Band bottom of a body-centred cubic array of quantum dots with space group I2₁3

A particle in the infinite continuum has H = −∇²/(4π²) + V. The cell is spanned by perpendicular vectors of length 1, with the extra translation (1/2, 1/2, 1/2). With centres in fractional coordinates, V = −15 in balls of radius 0.16 centred at (0.2, 0.2, 0.2), (0.2, 0.8, 0.3), (0.3, 0.2, 0.8) and (0.3, 0.8, 0.7); and V = 0 elsewhere. Bound its least energy E₀.

Bounds are rounded outwards (lower ones down, upper ones up), and each term in a sum's upper bound is rounded up. Percentage widths come from the printed numbers.

The balls fill f = 8×(4π/3)×0.16³ ≈ 0.13726 of the cell. So ⟨V⟩ ≈ −2.059, its variance is σ² ≈ 26.64, and −15 ≤ E₀ ≤ −2.05. Wave vectors are listed in the reciprocal basis, so exp(2πi G·r) is periodic for integers G = (h, j, l) with h + j + l even, and |G|² = h² + j² + l². The ground state is periodic, and every wave but the constant has kinetic energy t = |G|² ≥ 2. Temple's bound fails, since 2 − 15 doesn't exceed ⟨V⟩. Capping all those t at 2 lowers H to 2 + V minus 2 times the projector on the constant. So E is a lower bound if 2 + V − E is positive, with harmonic mean at least 2. At E = −13.31 that mean is 1/(0.13726/0.31 + 0.86274/15.31) ≈ 2.004.

The Fourier coefficients are V(G) = V f F S, where F = 3(sin x − x cos x)/x³ at x = 2π|G| × radius, and S is the mean of exp(−2πi G·r) over the centres. Let w sum |V(G)|² over a set of equivalent G, so that by Parseval the w total σ². Off the constant, H ≥ t − 15, so by the Schur complement any E below −13 with Σ w/(t − 15 − E) ≤ ⟨V⟩ − E is a lower bound. Try E = −13.45, with F and w calculated from unrounded values:

G | count | t | x | F | S | w | w/(t − 1.55) ≤
(1, 1, 0) | 12 | 2 | 1.42 | 0.812 | −0.294i | 2.8964 | 6.437
(2, 0, 0) | 6 | 4 | 2.01 | 0.650 | −0.809 | 7.032 | 2.871
(2, 1, 1) | 24 | 6 | 2.46 | 0.511 | −0.173 + 0.238i | 2.296 | 0.516
(2, 2, 0) | 12 | 8 | 2.84 | 0.393 | 0.655 | 3.366 | 0.522
(3, 1, 0) | 12 | 10 | 3.18 | 0.293 | 0.182i | 0.144 | 0.018
(3, 0, 1) | 12 | 10 | 3.18 | 0.293 | 0.769i | 2.588 | 0.307
(2, 2, 2) | 8 | 12 | 3.48 | 0.209 | −0.530 + 0.203i | 0.478 | 0.046
(3, 2, 1) | 24 | 14 | 3.76 | 0.140 | 0.107 − 0.622i | 0.793 | 0.064
(3, 1, 2) | 24 | 14 | 3.76 | 0.140 | 0.452 − 0.147i | 0.450 | 0.037

The remaining 6.60, or 25% of σ², has t ≥ 16 and adds at most 0.457. The total, 11.275, is under ⟨V⟩ − E ≥ 11.391, so E₀ ≥ −13.45, which is worse than −13.31.

In real space, cut out a ball of radius 0.206 around each dot, with a free (Neumann) wall, which can only lower the energy. These don't overlap, and H ≥ 0 between them. At E = −9.97 the radial solution sin(qr)/r has q ≈ 14.092, no node, and u′/u ≈ −17.74 at r = 0.16. The outer solution, with decay rate 19.84 and no slope at the wall, has the lower value −17.76 there. Joined, they make a positive u with Hu ≥ Eu, so E₀ ≥ −9.97, which is better than −13.31.

Now keep all waves below t = Λ, and write [g] for a function's matrix in them. Schur's bound subtracts ([V²] − [V]²)/(Λ − 15 − E) from [V]. Capping the kinetic energy at Λ replaces [V] by [1/(Λ + V − E)]⁻¹ − Λ + E, since a positive g is at least [1/g]⁻¹. Either way, E is a lower bound if t plus that matrix has no eigenvalue below E.

waves | Λ | Ritz (upper) | Schur | capped | width/(⟨V⟩ − E₀) | time
1 | 2 | −2.05 | −15.06 | −13.31 | 160% | 3 ms
13 | 4 | −3.38 | −15.34 | −11.93 | 121% | 4 ms
55 | 10 | −7.12 | −12.82 | −10.01 | 41% | 10 ms
141 | 18 | −8.94 | −9.95 | −9.50 | 7.9% | 46 ms
381 | 34 | −9.04 | −9.38 | −9.29 | 3.5% | 0.6 s
959 | 62 | −9.116 | −9.219 | −9.205 | 1.3% | 7.7 s

So −9.205 ≤ E₀ ≤ −9.116. The table's percentages take ⟨V⟩ − E₀ as 7.057. From 141 waves on, the width falls about as Λ^−1.5. The Ritz state has kinetic energy 4.1, and 88% of its weight in the balls, which fill 14%.

Second-order perturbation theory has Σw/t ≈ 1.448 + 1.758 + 0.383 + 0.421 + 0.014 + 0.259 + 0.040 + 0.057 + 0.032, plus at most 0.413. Its energy, in [−6.89, −6.47], is provably too high.

At other strengths:

V scaled by | ⟨V⟩ | capped, one wave | E₀ from 381 waves
−1 | 2.06 | 0.24 | [0.591, 0.620]
0.25 | −0.51 | −2.22 | [−0.955, −0.935]
1 | −2.06 | −13.31 | [−9.29, −9.04]
4 | −8.24 | −58.29 | [−52.91, −52.00]